Contact forces on a line: energy bounds for ABCD with masses 2 : 1 : 1 : 1

Particles on a continuous line, at zero total momentum, have H = Σpᵢ²/2mᵢ − Σgᵢⱼ δ(xᵢ − xⱼ), with ħ = 1, masses m_A = 2, m_B = 1, m_C = 1 and m_D = 1, and couplings g_AB = 2, g_AC = 1, g_AD = 2, g_BC = 2, g_BD = 4 and g_CD = 0. Bound the bottom E of the spectrum of ABCD, and test its stability.

Bounds given as decimals are rounded outwards (lower ones down, upper ones up), and decimal values of ε down. Percentages come from the printed numbers.

Pairs. If the kinetic energy is shared out as Σaᵢⱼpᵢⱼ², with pᵢⱼ conjugate to xᵢ − xⱼ, each attractive pair contributes at least −g²/4a. With μ the reduced mass, the naive a = 1/(6μ) drops the pairs' overall motion, and Hall and Post's a = (mᵢ + mⱼ)/(2μΣm) does not. Their optimized version also mixes spectators' momenta into each pᵢⱼ (particles are numbered alphabetically). Percentages are gaps to the best upper bound, relative to its size.
The attractive pairs AB, AC, AD, BC and BD get a = (1/4, 1/4, 1/4, 1/3, 1/3) and E ≥ −4 − 1 − 4 − 3 − 12 = −24 (117%), or a = (9/20, 9/20, 9/20, 2/5, 2/5) and E ≥ −20/9 − 5/9 − 20/9 − 5/2 − 10 = −35/2 (58%). With p₁₂ = (p₁ − p₂)/2 + (1/33)p₃ − (1/33)p₄, p₁₃ = (p₁ − p₃)/2 + (35/132)p₂ + (10/33)p₄, p₁₄ = (p₁ − p₄)/2 − (1/68)p₂ + (2/17)p₃, p₂₃ = (p₂ − p₃)/2 + (33/136)p₁ + (21/68)p₄ and p₂₄ = (p₂ − p₄)/2 + (1/64)p₁ + (3/32)p₃, the shares can be a = (0.4005, 0.2700, 0.4136, 0.5908, 0.7921), rounded down, and E ≥ −12.59 (14%).

Orderings. Cut space into the orderings of the particles, and split each contact's g into shares y and y′ for the two orderings that meet there. In one ordering, give the particles numbers u that step up by y from left to right. Completing the squares |∂ᵢΨ + 2mᵢuᵢΨ|², with Σmu shifted to 0, absorbs those shares and leaves the energy ε = −2[Σmu² − (Σmu)²/Σm], so E ≥ min ε. One choice is y = g/2. Another is Barta's, 2mᵢuᵢ = −∂ᵢ ln ψ for ψ = exp(−Σκᵢⱼ|xᵢ − xⱼ|) with κ = μg, and then ε is ψ's local energy. Mirror images are counted together.
Here κ = 4/3 (AB), 2/3 (AC), 4/3 (AD), 1 (BC), 2 (BD) and 0 (CD).
ordering | ε for y = g/2 | 2mu from ψ | its ε
ABCD | −8 | −10/3, −5/3, 5/3, 10/3 | −100/9
ABDC | −92/5 | −10/3, −5/3, 10/3, 5/3 | −100/9
ACBD | −87/5 | −10/3, −1/3, 1/3, 10/3 | −76/9
ACDB | −43/5 | −10/3, −1/3, −2/3, 13/3 | −112/9
ADBC | −132/5 | −10/3, −2/3, 7/3, 5/3 | −64/9
ADCB | −28/5 | −10/3, −2/3, −1/3, 13/3 | −112/9
BACD | −3 | −13/3, −2/3, 5/3, 10/3 | −148/9
BADC | −28/5 | −13/3, −2/3, 10/3, 5/3 | −148/9
BCAD | −33/5 | −13/3, 1/3, 2/3, 10/3 | −136/9
BDAC | −78/5 | −13/3, 2/3, 2, 5/3 | −12
CABD | −78/5 | −5/3, −2, 1/3, 10/3 | −8
CBAD | −52/5 | −5/3, −7/3, 2/3, 10/3 | −88/9
Halving is limited by ADBC, where u = (0, 1, 3, 4) and E ≥ −2[26 − 8²/5] = −132/5 (139%). Barta's choice is limited by BACD, and gives E ≥ −148/9 (49%).

Best shares. Maximizing min ε, with y + y′ ≥ g at each contact, is a convex problem, whose solution is rounded here. The last column compares its multipliers with the orderings' probabilities in the best one-term trial state, each rounded so that they add up to 1.
ordering | y | ε | probability
ABCD | 0.39, 1.48, 0.7 | −11.18 | 0.054 / 0.054
ABDC | 0.41, 2.16, −0.7 | −11.14 | 0.096 / 0.099
ACBD | 0.58, 0.52, 1.75 | −11.13 | 0.063 / 0.068
ACDB | 0.67, −0.06, 2.25 | −11.15 | 0.060 / 0.059
ADBC | 0.51, 1.84, −0.11 | −11.20 | 0.095 / 0.113
ADCB | 0.71, 0.06, 2.11 | −11.18 | 0.057 / 0.054
BACD | 1.61, 0.91, 0.61 | −11.20 | 0.059 / 0.049
BADC | 1.59, 1.53, −0.61 | −11.14 | 0.106 / 0.090
BCAD | 1.92, 0.09, 1.29 | −11.17 | 0.069 / 0.055
BDAC | 2.13, 0.47, 0.33 | −11.18 | 0.113 / 0.113
CABD | 0.42, 0.69, 1.87 | −11.21 | 0.117 / 0.129
CBAD | 0.08, 1.31, 1.49 | −11.16 | 0.111 / 0.117
So E ≥ −11.21, and with six decimals in y, E ≥ −11.17 (0.99%, 0.1 s).

Upper bounds. The state exp(−Σ c × gap between neighbours) is continuous if each rate c depends only on the two groups that the gap separates, and an ordering then has weight Π1/c, as does its mirror image.
Barta's ψ has c = 10/3 (A|BCD), 13/3 (B|ACD), 5/3 (C|ABD), 10/3 (D|ABC), 5 (AB|CD), 11/3 (AC|BD) and 4 (AD|BC), and the weighted mean of its ε gives E ≤ −10.86. Rates (3.6, 4, 1.9, 3.5, 4.9, 3.9, 4.3) give −10.99, and a sum of six such terms gives −11.06 (5.0 s).

Result. The same method bounds the fragments, whose energies are the break-up thresholds. For the whole cluster, −11.17 ≤ E ≤ −11.06. The thresholds obey E(ABD) ≥ −8.67, E(BCD) ≥ −5.25, E(BD) + E(AC) ≥ −4.34 and E(ABC) ≥ −3.46, and the rest are no lower than the last, so ABCD is stable by at least 2.3.